Bose–Bose mixture on the square lattice at filling 1/2 + 1/2

Each site of the infinite square lattice holds any number of bosons a and b, with n = n_a + n_b. A site has 4 neighbours.
H = −Σ_⟨ij⟩ K_ij + Σ u_i, with K_ij = a_i†a_j + ½b_i†b_j + h.c. and u = 10n_a(n_a − 1) + 10n_b(n_b − 1) + 30n_a n_b.
Bound e, the lowest energy per site at mean density ⟨n_a⟩ = 1/2 and ⟨n_b⟩ = 1/2.

Bounds and percentage ranges are rounded outwards (lower ends down, upper ends up). Gaps and other percentages come from the printed numbers.

Anderson's bound writes H as a sum of overlapping cluster Hamiltonians h, each at least its lowest level. A chemical potential handles the density: replacing u by v = u − 1.19n_a − 2.21n_b shifts e by −1.7. Each h conserves N = Σ n, so small N can be diagonalized (levels at or near the minimum are rounded down, to certified floors). For the tail of large N, h is bounded by a sum of one-site floors, since K_ij ≤ κ_i + κ_j with κ = n_a + ½n_b, and minimizing over the composition gives u ≥ 10n² − 10n. Of the coefficients of n_a and n_b, the lower is used for n.
A bond has h = −K₁₂ + ¼(v₁ + v₂). On |a, b⟩, |ab, 0⟩ (symmetrized) it is [−0.85, −3/2; −3/2, 6.65]. For N = 0…2 the lowest levels, with their (N_a, N_b), are 0, −1.2976 (1, 0), −1.2976 (0, 2). For whole n the floor is 2.5n² − 3.7975n ≥ 3n − 4.2975 on each end, so h ≥ 3N − 8.595, which is at least 0.405 from N = 3 on. So e ≥ 1.7 + 2 × (−1.2976) ≥ −0.896.

For the star of bonds around a site, let h be 0.74u − 6.05n_a − 6.58n_b at the centre, plus the mean of 0.26u − 0.53n_a − 0.51n_b − 2K over its 4 neighbours. For N = 0…9 the lowest levels, with their (N_a, N_b), are 0, −6.619 (0, 1), −6.839 (0, 2), −7.031 (3, 0), −7.22 (4, 0), −7.2262 (4, 1), −6.6 (6, 0), −5.719 (7, 0), −4.605 (8, 0), −3.226 (9, 0). For whole n the floor is 7.4n² − 15.45n ≥ 2n − 10.05 on the centre and 0.65n² − 1.2825n ≥ 2n − 3.9975 on each of 4 tips, so h ≥ 2N − 26.04, which is at least −6.04 from N = 10 on. The stars add up to H with u replaced by u − 6.58n_a − 7.09n_b, so e ≥ 6.835 − 7.2262 ≥ −0.392.

Trial states bound e from above. The best Gutzwiller product of one-site states that was found without phase separation has n = 1. On-site energy 0 and hopping 0 give e ≤ 0.000. Products of clusters of 2 sites, holding 1/4 of the bonds, give −0.061. Those of 3 sites, holding 1/3 of the bonds, give −0.082. Separating the species, each at density 1, in a Mott state dressed with particle–hole pairs, gives 1/2 × (−0.375) + 1/2 × (−0.098), or e ≤ −0.236.

In the table, a cluster's bonds first have equal weights within a class, each with its share of its ends. Then each u, n_a, n_b and bond gets its own weight. The chemical potential is optimized for every entry. Sectors up to the listed N are certified one by one, on symmetric states, which hold the lowest level by Perron–Frobenius. Gaps from the reweighted bounds to −0.236 are relative to T = 0.451, the size of the retained hopping energy in the phase-separated state.
clusters | sites | N ≤ | states in the largest sector | e ≥ (equal) | e ≥ (reweighted) | gap | seconds
bonds | 2 | 18 | 50 | −0.895 | −0.895 | 146% | 0.7
pairs of adjacent bonds | 3 | 6 | 52 | −0.655 | −0.600 | 81% | 0.3
4-rings | 4 | 8 | 177 | −0.530 | −0.530 | 65% | 0.3
stars | 5 | 9 | 581 | −0.441 | −0.389 | 34% | 2

Once averaged over the lattice's symmetries, a state has the same ⟨n⟩, ⟨u⟩ and ⟨K⟩ throughout each class, and reweighting exploits that. The optimum of the equally weighted stars has these uncertified averages:
part | averages | its best share of the class's u or K
α: 1 site of degree 4 | ⟨n⟩ = 1.00, ⟨u⟩ = 0.70 | 0.74
β: 4 sites of degree 1 | ⟨n⟩ = 1.00, ⟨u⟩ = 0.32 | 0.26
4 bonds α–β | ⟨K⟩ = 0.47 | 1.00
After reweighting, ⟨u⟩ = 0.53 on sites and ⟨K⟩ = 0.46 on bonds. Leaving the weights of n or of u unoptimized gives −0.413 or −0.441. With all weights free, also making equivalent sites agree on every P(n) up to n = 4 adds nothing visible. At the reweighted optimum (−0.389) the 5-site cluster has N = 5 (other N have weight under 0.01). Thus −0.389 ≤ e ≤ −0.236, and the Gutzwiller bound is too high by 52% to 87% of T.

With the hopping scaled by s, using reweighted stars:
s | e ≥ | Gutzwiller e ≤
1/4 | −0.018 | 0.000
1/2 | −0.079 | 0.000
3/4 | −0.198 | 0.000
5/4 | −0.659 | 0.000
3/2 | −1.001 | −0.075
2 | −1.855 | −0.583
As e is concave in s, the true hopping energy at s = 1 is at least (−1.001 + 0.236)/0.5 = −1.53 and at most (−0.236 + 0.079)/0.5 = −0.314.